Quantum Max Cut on a graph with 6 vertices and 8 edges

On 6 qubits, hᵢⱼ = (1 − SWAPᵢⱼ)/2 projects on a singlet. Bound the top eigenvalue λ of Σ hᵢⱼ over the 8 edges 1–2, 2–3, 2–4, 3–4, 3–5, 4–5, 4–6, 5–6.

Bounds are rounded outwards (lower ones down, upper ones up). Percentages come from the printed bounds, and the share of λ that the matching achieves is rounded down.

Any state's score bounds λ from below. A maximum cut, {1,3,4,6} | {2,5}, misses 3–4, 4–6, and scores 6/2 as a product state. Singlets on the matching 1–2, 3–5, 4–6 leave 1/4 on the other edges, and score 3 + 5/4 = 4.25.

From above, a star of d edges has Σh ≤ (d+1)/2, so the positive parts of 2⟨h⟩ − 1 form a fractional matching. Its dual, yᵢ + yⱼ ≥ 1 with y = 1 on {2,4,5} (0 elsewhere), gives λ ≤ (8 + 3)/2 = 5.5.

Squares of Hermitian operators are nonnegative, and expand by h² = h and {hᵢⱼ, hᵢₖ} = (hᵢⱼ + hᵢₖ − hⱼₖ)/2.
  (7 − 5h₁₂ − 2h₂₃ − 3h₂₄)² = 49 − 32.5h₁₂ − 16h₂₃ − 22.5h₂₄ − 5h₁₃ − 7.5h₁₄ − 3h₃₄, weight 27
  (9 − 3h₂₃ − 5h₃₄ − 6h₃₅)² = 81 − 28.5h₂₃ − 42.5h₃₄ − 48h₃₅ − 7.5h₂₄ − 9h₂₅ − 15h₄₅, weight 14
  (2 − (h₂₄ + h₃₄ + h₄₆))² = 4 − 2(h₂₄ + h₃₄ + h₄₆) − 0.5(h₂₃ + h₂₆ + h₃₆), weight 82
  (3 − 2(h₃₅ + h₅₆) − h₄₅)² = 9 − 5(h₃₅ + h₅₆) − 3h₄₅ − (h₃₄ + h₄₆) − 2h₃₆, weight 41
  (3 − 2(h₄₅ + h₄₆ + h₅₆))² = 9 − 6(h₄₅ + h₄₆ + h₅₆), weight 112
The weighted sum is ≥ 0, with constant 27×49 + 14×81 + 82×4 + 41×9 + 112×9 = 4162. Dropping non-edges, each coefficient of −h should reach 877:
  1–2: 27×32.5 = 877.5
  2–3: 27×16 + 14×28.5 + 82×0.5 = 872, short by 5
  2–4: 27×22.5 + 14×7.5 + 82×2 = 876.5, short by 0.5
  3–4: 27×3 + 14×42.5 + 82×2 + 41×1 = 881
  3–5: 14×48 + 41×5 = 877
  4–5: 14×15 + 41×3 + 112×6 = 1005
  4–6: 82×2 + 41×1 + 112×6 = 877
  5–6: 41×5 + 112×6 = 877
Since h ≤ 1, λ ≤ (4162 + 5.5)/877 < 4.7520.

Diagonalization certifies 4.57812 ≤ λ ≤ 4.57813. Measured from the lower end, the stars are 20% off and these squares 3.8%. At level k of a hierarchy, a semidefinite program finds the best sum of squares of degree-k polynomials in Paulis or swaps:
  Pauli level 1 (15 moments): λ ≤ 5.6484, 23% off
  swap level 1 (60 moments): λ ≤ 4.5815, 0.074% off
  Pauli level 2 (60 moments): λ ≤ 4.57813, <0.001% off
  swap level 2 (75 moments, 0.2 s): λ ≤ 4.57813, <0.001% off

Uncertified ⟨h⟩ at swap level 1 (in brackets, the top eigenstate): 0.93 (0.95) on 1–2, 0.34 (0.33) on 2–3, 0.40 (0.37) on 2–4, 0.58 (0.60) on 3–4, 0.83 (0.83) on 3–5, 0.07 (0.05) on 4–5, 0.82 (0.83) on 4–6, 0.60 (0.61) on 5–6. The relaxation puts 4.026 on the 10 pairs within {2…6}, where a total spin ≥ 1/2 allows (5 − 1)(5 + 3)/8 = 4. That constraint alone gives 4.57879, closing 80% of the gap.

Total spin 3 scores 0. For each lower total spin S, the top eigenvalue, and its bound from swap level 1 with ⟨hS²⟩ = S(S+1)⟨h⟩ imposed:
  S = 2, irrep [5,1], dimension 6 − 1 = 5: 2.559; bound 2.560
  S = 1, irrep [4,2], dimension 15 − 6 = 9: 4.014; bound 4.046
  S = 0, irrep [3,3], dimension 20 − 15 = 5: 4.578; bound 4.579
Only S = 0 has a bound reaching λ.

By the printed squares alone, the matching achieves 4.25/4.7520 ≥ 89.4% of λ.